Band bottom of a tetragonal array of dots and antidots with space group P4₂cm

A particle in the infinite continuum has H = −∇²/(4π²) + V. The cell is spanned by perpendicular vectors of lengths 1, 1 and 0.8. With centres in fractional coordinates, V = 1.5 in cubes of side 0.14 (parallel to the axes) centred at (1/4, 1/4, 1/8), (1/4, 3/4, 5/8), (3/4, 1/4, 5/8) and (3/4, 3/4, 1/8); V = −1.5 in cubes of side 0.2 (parallel to the axes) centred at (0.3, 0.3, 0.7), (0.3, 0.7, 0.2), (0.7, 0.3, 0.2) and (0.7, 0.7, 0.7); and V = 0 elsewhere. Bound its least energy E₀.

Bounds are rounded outwards (lower ones down, upper ones up), and each term in a sum's upper bound is rounded up. Percentage widths come from the printed numbers.

The cubes fill f = 4×0.14³/0.8 ≈ 0.01372 and 4×0.2³/0.8 ≈ 0.04000 of the cell. So ⟨V⟩ ≈ −0.03942, its variance is σ² ≈ 0.1193, and −1.5 ≤ E₀ ≤ −0.0394. Wave vectors are listed in the reciprocal basis, so exp(2πi G·r) is periodic for integers G = (h, j, l), and |G|² = h² + j² + 1.5625l². The ground state is periodic, and every wave but the constant has kinetic energy t = |G|² ≥ 1. Temple's bound fails, since 1 − 1.5 doesn't exceed ⟨V⟩. Capping all those t at 1 lowers H to 1 + V minus the projector on the constant. So E is a lower bound if 1 + V − E is positive, with harmonic mean at least 1. At E = −0.5991 that mean is 1/(0.01372/3.0991 + 0.04/0.0991 + 0.94628/1.5991) ≈ 1.00018.

The Fourier coefficients are V(G) = Σ V f F S, where F is the product of sin x/x at x = π × side × each Cartesian component of G, and S is the mean of exp(−2πi G·r) over the centres. Let w sum |V(G)|² over a set of equivalent G, so that by Parseval the w total σ². Among the first shells, it vanishes for (0, 0, 1), (1, 0, 1) and (2, 0, 1). Off the constant, H ≥ t − 1.5, so by the Schur complement any E below −0.5 with Σ w/(t − 1.5 − E) ≤ ⟨V⟩ − E is a lower bound. Try E = −0.5028, with F and w calculated from unrounded values:

G | count | t | F | S | w | w/(t − 0.9972) ≤
(1, 0, 0) | 4 | 1 | 0.968, 0.935 | 0, −0.309 | 0.0012034 | 0.42979
(1, 1, 0) | 4 | 2 | 0.937, 0.875 | 0, 0.095 | 0.000101 | 0.00011
(1, 1, 1) | 8 | 3.5625 | 0.891, 0.788 | −0.707 + 0.707i, 0.280 − 0.860i | 0.02849 | 0.01111
(2, 0, 0) | 4 | 4 | 0.876, 0.757 | −1, −0.809 | 0.00140 | 0.00047
(2, 1, 0) | 8 | 5 | 0.848, 0.708 | 0, 0.25 | 0.000902 | 0.00023

The remaining 0.0872, or 73% of σ², has t ≥ 6.25 and adds at most 0.01661. The total, 0.45832, is under ⟨V⟩ − E ≥ 0.46337, so E₀ ≥ −0.5028, which beats −0.5991.

Now keep all waves below t = Λ, and write [g] for a function's matrix in them. Schur's bound subtracts ([V²] − [V]²)/(Λ − 1.5 − E) from [V]. Capping the kinetic energy at Λ replaces [V] by [1/(Λ + V − E)]⁻¹ − Λ + E, since a positive g is at least [1/g]⁻¹. Either way, E is a lower bound if t plus that matrix has no eigenvalue below E.

waves | Λ | Ritz (upper) | Schur | capped | width/(⟨V⟩ − E₀) | time
1 | 1 | −0.03 | −0.69 | −0.60 | 3407% | 4 ms
19 | 3.56 | −0.040 | −0.098 | −0.088 | 287% | 5 ms
47 | 6.25 | −0.049 | −0.072 | −0.069 | 120% | 9 ms
153 | 13 | −0.0543 | −0.0605 | −0.0600 | 34% | 62 ms
395 | 24.25 | −0.0559 | −0.0579 | −0.0578 | 11% | 0.6 s
1011 | 45 | −0.05615 | −0.05701 | −0.05699 | 5.0% | 10 s

So −0.05699 ≤ E₀ ≤ −0.05615. The table's percentages take ⟨V⟩ − E₀ as 0.01673. From 153 waves on, the width falls about as Λ^−1.5. The Ritz state has kinetic energy 0.019, and 1.0% and 6.1% of its weight in the two sets of cubes, which fill 1.4% and 4.0%.

Second-order perturbation theory has Σw/t ≈ 0.00120 + 0.00005 + 0.00800 + 0.00035 + 0.00018, plus at most 0.01396. Its energy, in [−0.0632, −0.0492], isn't placed on either side of E₀ by these bounds.

At other strengths:

V scaled by | ⟨V⟩ | capped, one wave | E₀ from 395 waves
−1 | 0.0394 | −0.5370 | [0.0251, 0.0267]
0.25 | −0.0099 | −0.0196 | [−0.01088, −0.01077]
1 | −0.0394 | −0.5991 | [−0.0578, −0.0559]
4 | −0.1577 | −5.0475 | [−0.740, −0.654]